One electron in LiHe₄¹⁰⁺, with neighbouring nuclei 1.2 bohr apart

Nuclei of charges 3, 2, 2, 2 and 2 are fixed at the apex and then round the base of a square pyramid with all edges 1.2 bohr. In atomic units and in the continuum, an electron has h = −∇²/2 − Σ Zₖ/rₖ. Bound its lowest level E.

Final and intermediate bounds are rounded outwards (lower ones down, upper ones up), with their coefficients rounded in the safe direction and distances between nuclei down. Gaps come from the printed bounds.

1. The united atom. With kinetic shares 3/11, 2/11, 2/11, 2/11, 2/11, h is an average of atoms of charge 11, so E ≥ −11²/2 = −60.5.

2. One function on each nucleus. With K = (κ² − ∇²)/2, each 1/rₖ is K/κ on e^(−κrₖ) and at most K/(2κ) on its K-orthogonal complement (Coulomb Sturmians). In K's inner product their normalized overlap is S = (1 + κd)e^(−κd) at distance d. So h's nth level is at least −κ²/2 if Σ Zₖ + λₙ ≤ 2κ, where λₙ is the nth largest eigenvalue of SₖₗZₗ.
At κ = 7.01, S is at most 0.0021 (d = 1.2) and 0.0001 (d = 1.2√2), and λ₁ is at most the largest row sum with the weights 1, 0.01, 0.01, 0.01, 0.01:
nucleus 1: 3 + 0.08·0.0021 ≤ 3.001
nuclei 2, 3, 4 and 5: 2 + (3.04·0.0021 + 0.02·0.0001)/0.01 ≤ 2.639
As 11 + 3.001 ≤ 2·7.01, E ≥ −7.01²/2 ≥ −24.58.

3. A ball around each nucleus. For any vector field F, −∇² ≥ div F − F². Take F outward, of size Z(1 − x²) with x = r/a, in disjoint balls of radius a, and zero outside. In a ball that leaves the potential −W, with W ≤ Z²(1 − x²)²/2 + 2Zx/a + Σ Zₖ/(dₖ − ax), summed over the other nuclei at distances dₖ. That sum is convex, so it lies below its chord. The resulting quartic is convex for x ≥ 0.6, and below that x² − x⁴/2 ≥ 0.82x². Outside the balls the attraction is harmonic, so it peaks on a surface, where it's below W. Hence E ≥ −max W.
Nucleus 1, a = 0.6: the chord runs from 8/1.2 ≤ 6.667 to 8/0.6 ≤ 13.34, so
W ≤ 11.167 + 16.68x − 9x² + 9x⁴/2 ≤ max(11.167 + 0.6·16.68 − 0.36·7.38, 23.347) ≤ 23.35.
Nuclei 2, 3, 4 and 5, a = 0.6: the chord runs from 7/1.2 + 2/1.697 ≤ 7.012 to 7/0.6 + 2/1.097 ≤ 13.49, so
W ≤ 9.012 + 13.15x − 4x² + 2x⁴ ≤ max(9.012 + 0.6·13.15 − 0.36·3.28, 20.162) ≤ 20.17.
So E ≥ −23.35.

4. A trial state. Put e^(−s) at nucleus 1, with s = 3r. Its kinetic energy is (1/2)·3², and its potential is 3·v(s), with v = 1/s − (1/s + 1)e^(−2s).
Charge 3 at the centre: v = 1.
Charge 8 at distance 1.2: s = 3.6 and v ≥ 0.27682.
So E ≤ (1/2)·3² − 3·(3 + 8·0.27682) ≤ −11.14.

Result: −23.35 ≤ E ≤ −11.14. Relative to the trial state's total binding, 11.14, the gaps are 443% (united atom), 121% (Sturmians) and 110% (balls). A Gaussian basis gives −11.65 (uncertified), 11.7 above the lower bound and 0.51 below the upper. The nuclei repel by 40/1.2 + 8/(1.2√2) ≥ 38.04, so the total is at least 14.69, above the −9/2 of separated nuclei.

Second case. Nuclei of charges 3, 2, 2, 2 and 2 are fixed at the apex and then round the base of a square pyramid with all edges 2 bohr.

1. The united atom. As in the last case.

2. A ball around each nucleus.
Nucleus 1, a = 1: the chord runs from 8/2 = 4 to 8 = 8, so
W ≤ 8.5 + 10x − 9x² + 9x⁴/2 ≤ max(8.5 + 0.6·10 − 0.36·7.38, 14) = 14.
Nuclei 2, 3, 4 and 5, a = 1: the chord runs from 7/2 + 2/2.828 ≤ 4.208 to 7 + 2/1.828 ≤ 8.095, so
W ≤ 6.208 + 7.887x − 4x² + 2x⁴ ≤ max(6.208 + 0.6·7.887 − 0.36·3.28, 12.095) = 12.095.
So E ≥ −14.

3. A trial state. Put e^(−s) at nucleus 1, with s = 3r. Its kinetic energy is (1/2)·3², and its potential is 3·v(s), with v = 1/s − (1/s + 1)e^(−2s).
Charge 3 at the centre: v = 1.
Charge 8 at distance 2: s = 6 and v ≥ 0.16665.
So E ≤ (1/2)·3² − 3·(3 + 8·0.16665) ≤ −8.499.

Result: −14 ≤ E ≤ −8.499. Relative to the trial state's total binding, 8.499, the gaps are 612% (united atom) and 64.7% (balls). The nuclei repel by 40/2 + 8/(2√2) ≥ 22.828, so the total is at least 8.828, above the −9/2 of separated nuclei.

Third case. Nuclei of charges 3, 2, 2, 2 and 2 are fixed at the apex and then round the base of a square pyramid with all edges 3 bohr.

1. The united atom. As in the last case.

2. A ball around each nucleus.
Nucleus 1, a = 1.5: the chord runs from 8/3 ≤ 2.667 to 8/1.5 ≤ 5.334, so
W ≤ 7.167 + 6.667x − 9x² + 9x⁴/2 ≤ max(7.167 + 6.667²/(4·7.38), 9.334) = 9.334.
Nuclei 2, 3, 4 and 5, a = 1.5: the chord runs from 7/3 + 2/4.242 ≤ 2.805 to 7/1.5 + 2/2.742 ≤ 5.397, so
W ≤ 4.805 + 5.259x − 4x² + 2x⁴ ≤ max(4.805 + 0.6·5.259 − 0.36·3.28, 8.064) = 8.064.
So E ≥ −9.334.

3. A trial state. Put e^(−s) at nucleus 1, with s = 3r. Its kinetic energy is (1/2)·3², and its potential is 3·v(s), with v = 1/s − (1/s + 1)e^(−2s).
Charge 3 at the centre: v = 1.
Charge 8 at distance 3: s = 9 and v ≥ 0.11111.
So E ≤ (1/2)·3² − 3·(3 + 8·0.11111) ≤ −7.166.

Result: −9.334 ≤ E ≤ −7.166. Relative to the trial state's total binding, 7.166, the gaps are 744% (united atom) and 30.3% (balls). The nuclei repel by 40/3 + 8/(3√2) ≥ 15.218, so the total is at least 5.884, above the −9/2 of separated nuclei.